Weighted clusters for the spin-1/2 Heisenberg model in a field on the staggered dimer square lattice, J = (0.8, 1, 0.5), h = 1.5

Spins 1/2 sit on the infinite staggered dimer square lattice. Its 2D cell has two sites (A1, A2), and A2(−1,1) is A2 shifted by (−1,1) cells. Each cell's four bonds form three symmetry classes:
class 1, J₁ = 0.8: A1–A2 (making dimers)
class 2, J₂ = 1: A1–A2(−1,1) (making dimers)
class 3, J₃ = 0.5: A1–A2(−1,0), A1–A2(0,1) (making chains)
H = Σ J Sᵢ·Sⱼ − h Σ Sᶻᵢ counts each bond once, with h = 1.5 and ħ = 1. Bound the ground-state energy per site, e.

Bounds are rounded outwards (lower ones down, upper ones up), and a tiny safety margin can shift even round values. Unless stated otherwise, gaps and percentages come from the printed numbers.

Let c₁, c₂, c₃ be the means of ⟨S·S⟩ over each class and m that of ⟨Sᶻ⟩ over the sites. Then e = 0.4 c₁ + 0.5 c₂ + 0.5 c₃ − 1.5 m. Let each bond take the field (15/28)|J| from each end. One bond splits by its total Sᶻ, with levels −0.6, 0.2, −8/35, 22/35 in class 1; −0.75, 0.25, −2/7, 11/14 in class 2; −0.375, 0.125, −1/7, 11/28 in class 3. Term by term, e ≥ −(1/2) × 0.6 − (1/2) × 0.75 − 0.375 = −1.0500.

Any state bounds e from above. These repeat a unit along the given cell vectors, perhaps with commuting or disjoint gates on top, so that interval arithmetic can evaluate them on the infinite lattice.
optimized unit | repeated by | e ≤
two unentangled spins | (1,0) (0,1) | −0.5508
two spins with 4 commuting gates exp(−iθSᶻSᶻ), one a bond, in local axes | (1,0) (0,1) | −0.6070
one 16-site cluster | (3,−2) (1,2) | −0.6042
one 14-site cluster joined by two 4-site and two 3-site gates | (3,−4) (1,1) | −0.6171

For Anderson's cluster bound, spread one cell's total couplings, 0.8 for c₁, 1 for c₂, 1 for c₃ and −3 for m, over the matching terms in a cluster, to make an operator W. Averaged over its symmetry copies, ⟨W⟩ = 2e in the ground state, so e ≥ λ/2 for its lowest eigenvalue λ. The weights can be tuned, and other terms added with weights that cancel over equivalent places, since neither changes that average. These are six of 50 clusters tried with tuned weights, each the best trade-off of bound and simplicity in its size range, except V, picked as a weaker contrast:
I, A1 with its four neighbours and one further site: A1, A2(−1,1), A2, A1(1,−1), A2(−1,0), A2(0,1)
II, a class-1 bond with its six neighbours: A1, A2, A1(1,−1), A2(−1,1), A1(1,0), A1(0,−1), A2(−1,0), A2(0,1)
III, a square with six of its eight neighbours: A1, A2, A1(1,0), A2(0,1), A1(0,1), A2(1,0), A1(1,−1), A2(−1,1), A1(0,−1), A2(−1,0)
IV, a class-2 bond with its six neighbours and four further sites: A1, A2(−1,1), A2, A1(−1,1), A1(−1,0), A1(0,1), A2(−1,0), A2(0,1), A1(1,0), A1(0,−1), A2(−2,1), A2(−1,2)
V, a class-1 bond with its six neighbours and four further sites: A1, A2, A1(1,−1), A2(−1,1), A1(1,0), A1(0,−1), A2(−1,0), A2(0,1), A1(1,1), A1(−1,−1), A2(1,1), A2(−1,−1)
VI, a class-2 bond with its six neighbours and six further sites: A1, A2(−1,1), A2, A1(−1,1), A1(1,−1), A2(−2,2), A1(−1,0), A1(0,1), A2(−1,0), A2(0,1), A1(1,0), A1(0,−1), A2(−2,1), A2(−1,2)

The table has certified lower bounds on e, with the number of free weights in brackets. The gap is from a row's best bound to the best trial state's energy, relative to that energy's magnitude, 0.6171.
cluster | sites | bonds by class | equal weights | tuned weights | added pair terms | added three-site terms | gap | seconds
I | 6 | 1+2+2 | −0.9001 | −0.6807 (5) | −0.6736 (11) | −0.6735 (19) | 9.1% | 0.3
II | 8 | 1+4+4 | −0.8255 | −0.6601 (3) | −0.6519 (7) | −0.6505 (15) | 5.4% | 0.9
III | 10 | 3+4+6 | −0.6930 | −0.6547 (9) | −0.6464 (31) | −0.6445 (123) | 4.4% | 6
IV | 12 | 4+5+8 | −0.6796 | −0.6483 (6) | −0.6416 (20) | −0.6396 (74) | 3.6% | 9
V | 12 | 3+4+8 | −0.7144 | −0.6576 (6) | −0.6449 (20) | −0.6418 (72) | 4.0% | 14
VI | 14 | 4+7+8 | −0.7356 | −0.6423 (8) | −0.6371 (34) | not run | 3.2% | 12
On VI, tuned weights close 79% of the gap from −0.7356 and added pair terms 4.4%.

Number the sites of VI from 1 to 14. Each row's terms share its weight evenly.
for | terms | equal weight | mean in a ground state of that W | tuned weight
c₁ | 1–3, 2–4 | 0.4 | −0.483 | 0.6
c₁ | 7–9, 8–10 | 0.4 | −0.580 | 0.2
c₂ | 1–2 | 1/7 | −0.095 | 0.51
c₂ | 3–5, 4–6 | 2/7 | −0.262 | 0.19
c₂ | 7–13, 8–14, 9–12, 10–11 | 4/7 | −0.144 | 0.3
c₃ | 1–9, 1–10, 2–7, 2–8 | 0.5 | −0.178 | 0.78
c₃ | 3–11, 3–12, 4–13, 4–14 | 0.5 | −0.286 | 0.22
m | 1, 2 | −3/7 | 0.245 | −1.39
m | 3, 4 | −3/7 | −0.159 | −0.55
m | 5, 6 | −3/7 | 0.459 | −0.08
m | 7, 8, 9, 10 | −6/7 | 0.066 | −0.74
m | 11, 12, 13, 14 | −6/7 | 0.412 | −0.24
Equal weights let m be −0.159 on site 3 but 0.459 on the equivalent site 5. Tuning gives these two terms the weights −0.28 and −0.040, and both means become 0.201 in a mixture of the tuned W's lowest states. For total Sᶻ = 0, 1, 2, 3, 4, W's lowest levels are −1.2364, −1.2692, −1.2849, −1.2845, −1.2612, and no other sector goes below the least of them. With these rounded weights, interval Cholesky factorization proves W ≥ −1.2850, so e ≥ −0.6425. The table's −0.6423 comes from a separate certificate, with the weights tuned to seven decimals.

That optimum still tells apart operators that the lattice makes equivalent. Added terms equalize the sets (a), (b) and (c) in turn, each the best of up to four tried, using six of the 26 further free weights.
set | added terms | mean just before its turn | weight
(a) | SˣSˣ + SʸSʸ on 1–7, 1–8, 2–9, 2–10 | 0.174 | −0.06
(a) | SˣSˣ + SʸSʸ on 1–11, 1–12, 2–13, 2–14 | 0.172 | −0.18
(a) | SˣSˣ + SʸSʸ on 3–9, 3–10, 4–7, 4–8 | 0.185 | 0.07
(a) | SˣSˣ + SʸSʸ on 5–11, 5–12, 6–13, 6–14 | 0.219 | 0.17
(b) | SˣSˣ + SʸSʸ on 1–4, 2–3 | 0.169 | −0.08
(b) | SˣSˣ + SʸSʸ on 1–5, 2–6 | 0.165 | −0.07
(b) | SˣSˣ + SʸSʸ on 7–12, 8–11, 9–13, 10–14 | 0.205 | 0.15
(c) | SˣSˣ + SʸSʸ on 7–8, 9–10 | 0.185 | −0.05
(c) | SˣSˣ + SʸSʸ on 11–12, 13–14 | 0.223 | 0.05
The twelve earlier weights are now 0.61, 0.19, 0.56, 0.2, 0.24, 0.77, 0.23, −1.47, −0.57, −0.09, −0.69, −0.18. With this rounding, W ≥ −1.2768, so e ≥ −0.6384, a gain of 0.0041. With unrounded weights, the three steps bring 50%, 38% and 12% of the gain. The table's −0.6371 comes from a separate certificate, with all 34 free weights tuned to seven decimals.

The best lower bound is the table's entry for VI with added pair terms, whose certificate isn't printed. So −0.6371 ≤ e ≤ −0.6171, which is 0.0663 to 0.0863 below the unentangled state's −0.5508. Diagonalizing 16 sites with periods (2,2) (2,−2) gives an uncertified −0.6327.
uncertified mean | optimum of cluster VI | best trial state | difference × coefficient in e
c₁ | −0.2474 | −0.2332 | 0.0057
c₂ | −0.2745 | −0.2671 | 0.0037
c₃ | −0.2016 | −0.1725 | 0.0146
m | 0.2000 | 0.2027 | −0.0041
The last column adds up to 0.0199, which differs from cluster VI's gap of 0.0200 owing to rounding.

Retuning cluster IV, without added terms, at other values of h gives these bounds, beside its uncertified means:
h | e ≥ | c₁ | c₂ | c₃ | m
0 | −0.5257 | −0.39 | −0.46 | −0.28 | 0.00
0.5 | −0.5340 | −0.37 | −0.44 | −0.28 | 0.05
1 | −0.5732 | −0.34 | −0.40 | −0.26 | 0.11
2 | −0.7640 | −0.17 | −0.18 | −0.14 | 0.27
2.5 | −0.9260 | 0.02 | 0.02 | 0.02 | 0.38
3.5 | −1.4001 | 0.25 | 0.25 | 0.25 | 0.50
Used as a trial state at another h, the original ground state has energy e + (−m)(h − 1.5), which can't be below that row's bound. Since e ≤ −0.6171, h = 2 gives m ≤ (−0.7640 + 0.6171)/(−0.5) ≤ 0.294 and h = 1 gives m ≥ (−0.5732 + 0.6171)/0.5 ≥ 0.087.